The saturation field of the spin-(3/2, 1) Heisenberg dimerized J₁–J₂ chain

Each cell n ∈ ℤ has spins aₙ and bₙ of lengths 3/2 and 1 (ħ = 1), and

H = H₀ − h Sᶻ_total, with H₀ = Σₙ [aₙ·bₙ − 0.5 bₙ·aₙ₊₁ + 1.5 (aₙ·aₙ₊₁ + bₙ·bₙ₊₁)].

Bracket h_sat, the least h at which the polarized state is a ground state.

Bounds are rounded outwards (lower ones down, upper ones up), but values after ≈ are rounded to the nearest.

The polarized state has ⟨H₀⟩ = 3/2 − 0.5 × 3/2 + 1.5 × 9/4 + 1.5 × 1 = 5.625 per cell. A magnon (one spin lowered by a step) of momentum k costs an eigenvalue of h + T, where the Hermitian matrix T has

T_aa = −5 + 4.5 cos k, T_bb = −3.75 + 3 cos k, T_ab = √6 (0.5 − 0.25 e^(−ik)).

With u = cos k, det(h + T) = h² + 7.5uh − 8.75h + 13.5u² − 30.375u + 16.875. This is h(h − 1.25) at k = 0 and h² − 16.25h + 60.75 at k = π. Over all k, the largest root in h occurs at k = π. Below it a magnon lowers the energy, so h_sat ≥ h₁ = (65 + √337)/8 ≈ 10.41969.

For each spin let ν = s − Sᶻ and β = S⁺/√(2s). Then, summing the quadratic form over sites, H = const + β†(h + T)β + V, with

V = Σₙ [ν(aₙ)ν(bₙ) − 0.5 ν(bₙ)ν(aₙ₊₁) + 1.5 [ν(aₙ)ν(aₙ₊₁) + ν(bₙ)ν(bₙ₊₁)] + (h − 5) ν(aₙ)(ν(aₙ) − 1)/3 + (h − 3.75) ν(bₙ)(ν(bₙ) − 1)/2].

Magnons attract through ν(bₙ)ν(aₙ₊₁), so h₁ might not suffice.

From above, H is the sum of the translates of

K = (1/2) (a₁·b₁ + a₂·b₂) − (1/2) b₁·a₂ + (3/2) (a₁·a₂ + b₁·b₂) − h[(1/2) (aᶻ₁ + aᶻ₂ + bᶻ₁ + bᶻ₂)],

whose polarized state lies below all its states with 1, 2, 3 and 4 magnons beyond h ≈ 10.42814, 9.334, 8.316 and 7.294 respectively (no larger number needs more than the highest of these), so h_sat ≤ 10.4282. Adding to K the best terms that cancel between translates gives 10.41970.

So 10.41969 ≤ h_sat ≤ 10.41970, which is within 0.00001 of h₁. The upper bound comes from K with the best terms added, by a separate certificate that is not printed.

With coupling g on aₙ·aₙ₊₁ + bₙ·bₙ₊₁, the cluster b₁…b₃ confirms each h₁ as h_sat to 0.00001:

g | h₁ | reached at
0.375 | (10 + √55)/4 ≈ 4.3540 | k = π
0.75 | (35 + √241)/8 ≈ 6.3155 | k = π
2.25 | (95 + √505)/8 ≈ 14.6840 | k = π
3 | (125 + √745)/8 ≈ 19.0368 | k = π
4.5 | (185 + √1441)/8 ≈ 27.8701 | k = π